Bounds on the spin states of a ligand-bridged ring of ions of spin 1, 1/2 and 1/2, with a hole

The cluster has seven orbitals and nine electrons, with model parameters in eV:
- ion A: orbitals d₁ and d₂ at ε = −6.4; U = 5, J = 0.8
- ligands L, M and P: orbital p at ε = 0; no interaction
- ions B and C: orbital d₁ at ε = −3; U = 5
Each atom has Σ εᵢnᵢ + U Σ nᵢ↑nᵢ↓, plus Kanamori's (U − 5J/2)nᵢnⱼ − 2J Sᵢ·Sⱼ + J(c†ᵢ↑c†ᵢ↓cⱼ↓cⱼ↑ + h.c.) for each pair of its orbitals. The hopping −t Σσ (c†ᵢσ cⱼσ + h.c.) has t = 1.2 for A(d₁)–L(p), B(d₁)–L(p), B(d₁)–M(p), C(d₁)–M(p), C(d₁)–P(p) and A(d₁)–P(p).

E(S) is this finite model's lowest energy with total spin S, measured from −16.2 eV, the rounded minimum without hopping. Which spin is lowest, and how much of the Hilbert space does a proof need?

Bounds are rounded outwards (lower ones down, upper ones up, after a tiny safety margin that can shift even round values). Differences and percentages come from the printed numbers.

Write n(s) for an atom with n electrons and spin s. The atomic multiplets used below are
- A: 2(1) at −10.2; 2(0) at −8.6; 3(1/2) at −8.2
- L, M and P: 0 for any filling
- B and C: 0(0) at 0; 1(1/2) at −3; 2(0) at −1

Sort the states of spin S into classes by the multiplet on each atom, merging classes that differ by a symmetry of the bond pattern. If a state's parts have lengths xₖ, then ⟨H⟩ ≥ Σ fₖxₖ² − 2Σ τₖₗxₖxₗ, where fₖ is class k's atomic energy and τₖₗ, for l < k, is the norm of the hopping between two classes. So this comparison matrix's lowest eigenvalue bounds E(S) from below. H also conserves the parity of the electron count in each of {A(d₁), L(p), B(d₁), M(p), C(d₁), P(p)} and A(d₂), so each parity sector can have its own matrix, and E(S) is at least the least of their bounds. Numerically a lowest state lies in (even, odd) for S = 1/2, 3/2 and 5/2. There the matrix has 66 classes for S = 1/2, 47 classes for S = 3/2 and nine classes for S = 5/2, of which the table lists the main ones.

class | A L B M C P | f | τ to earlier rows, S = 1/2 | τ to earlier rows, S = 3/2 | τ to earlier rows, S = 5/2 | x² at the bound, S = 3/2 | true weight
1 | 2(1) 2(0) 1(1/2) 1(1/2) 1(1/2) 2(0) | 0 | – | – | – | 0.098 | 0.149
2 | 2(1) 2(0) 1(1/2) 2(0) 1(1/2) 1(1/2) | 0 | – | – | – | 0.198 | 0.220
3 | 2(0) 2(0) 1(1/2) 2(0) 1(1/2) 1(1/2) | 1.6 | – | – | no such state | 0.016 | 0.009
4 | 2(1) 1(1/2) 2(0) 2(0) 1(1/2) 1(1/2) | 2 | 1.20 to 2 | 1.20 to 2 | 1.20 to 2 | 0.038 | 0.035
5 | 2(1) 2(0) 1(1/2) 1(1/2) 2(0) 1(1/2) | 2 | 1.70 to 1, 1.20 to 2 | 1.70 to 1, 1.20 to 2 | 1.70 to 1, 1.20 to 2 | 0.093 | 0.090
6 | 2(1) 2(0) 1(1/2) 2(0) 2(0) 0(0) | 2 | 1.70 to 2 | 1.70 to 2 | no such state | 0.023 | 0.027
7 | 2(1) 2(0) 2(0) 0(0) 1(1/2) 2(0) | 2 | 2.08 to 1 | 2.08 to 1 | no such state | 0.022 | 0.034
8 | 2(1) 2(0) 2(0) 1(1/2) 1(1/2) 1(1/2) | 2 | 1.20 to 2 | 1.20 to 2 | 1.20 to 2 | 0.047 | 0.040
9 | 3(1/2) 1(1/2) 1(1/2) 2(0) 1(1/2) 1(1/2) | 2 | 1.70 to 2, 1.47 to 3 | 1.70 to 2, 1.47 to 3 | 1.70 to 2 | 0.050 | 0.043
10 | 3(1/2) 2(0) 1(1/2) 1(1/2) 1(1/2) 1(1/2) | 2 | 1.70 to 1 | 1.70 to 1 | 1.70 to 1 | 0.062 | 0.050
11 | 3(1/2) 2(0) 1(1/2) 2(0) 1(1/2) 0(0) | 2 | 1.47 to 2, 0.849 to 3 | 1.47 to 2, 0.849 to 3 | no such state | 0.026 | 0.023
12 | 2(1) 2(0) 1(1/2) 2(0) 0(0) 2(0) | 3 | 2.08 to 1, 1.70 to 2 | 2.08 to 1, 1.70 to 2 | no such state | 0.050 | 0.070
13 | 2(1) 1(1/2) 2(0) 1(1/2) 2(0) 1(1/2) | 4 | 1.70 to 4, 1.70 to 5 | 1.70 to 4, 1.70 to 5 | 1.70 to 4, 1.70 to 5 | 0.013 | 0.013
14 | 3(1/2) 1(1/2) 2(0) 1(1/2) 1(1/2) 1(1/2) | 4 | 1.20 to 5, 1.20 to 8, 1.70 to 9, 1.20 to 10 | 1.20 to 5, 1.20 to 8, 1.70 to 9, 1.20 to 10 | 1.20 to 5, 1.20 to 8, 1.70 to 9, 1.20 to 10 | 0.047 | 0.032
the rest | … | … | … | … | … | 0.217 | 0.165

With their entries unrounded, the whole matrices' lowest eigenvalues are at least −5.934, −5.466 and −2.614. Next, keep all states below a cut in f. Alone they give an upper bound. Keeping their coupling to the rest, whose own block is replaced by floors from its comparison matrix, gives a lower bound. For S = 3/2 the cuts keep 9, 69, 175 and 222 of 224 states. The last row is a verified diagonalization, and the others took 1.4 s in all.

method | E(1/2) | E(3/2) | E(5/2)
classes by charge alone | ≥ −6.415 | ≥ −5.895 | ≥ −2.629
classes by multiplet | ≥ −6.502 | ≥ −5.792 | ≥ −2.629
classes by multiplet and parity | ≥ −5.934 | ≥ −5.466 | ≥ −2.614
cut at 1 eV | [−5.934, 0.001] | [−5.466, 0.001] | [−2.614, 0.001]
cut at 3 eV | [−5.934, −2.559] | [−5.466, −2.614] | [−2.163, −1.863]
cut at 6 eV | [−4.535, −4.330] | [−4.639, −4.466] | [−2.163, −2.162]
cut at 10 eV | [−4.527, −4.526] | [−4.639, −4.638] | [−2.163, −2.162]
all states | [−4.5264, −4.5263] | [−4.6385, −4.6384] | [−2.1621, −2.1620]

For S = 3/2 the multiplet bound in the sector shown misses the last row's upper end by 0.8276 eV, or 18% of |E(3/2)|, which measures the gain from hopping. Making the true state's couplings between classes all negative changes nothing, so the slack comes from its parts not attaining the norms and floors. Finer classes needn't help: for S = 1/2, splitting the charge classes by multiplet lowers the bound. The ground state is a quartet, and the doublet is 112.0 to 112.2 meV higher. Given its upper bound, the rows down to the cut at 6 eV already exclude the other spins shown. Comparing the bounds by multiplet and parity with each other would wrongly favour S = 1/2.

With every hopping scaled, the bound by multiplet and parity and a numerical eigenvector give these brackets.

factor | E(1/2) | E(3/2) | E(5/2) | width/|E(3/2)|
0.25 | [−0.568, −0.465] | [−0.562, −0.485] | [−0.254, −0.210] | 16%
0.5 | [−1.994, −1.568] | [−1.910, −1.624] | [−0.885, −0.728] | 18%
1.5 | [−10.289, −7.946] | [−9.354, −7.987] | [−4.549, −3.795] | 17%
2 | [−14.757, −11.969] | [−13.340, −11.452] | [−6.552, −5.503] | 16%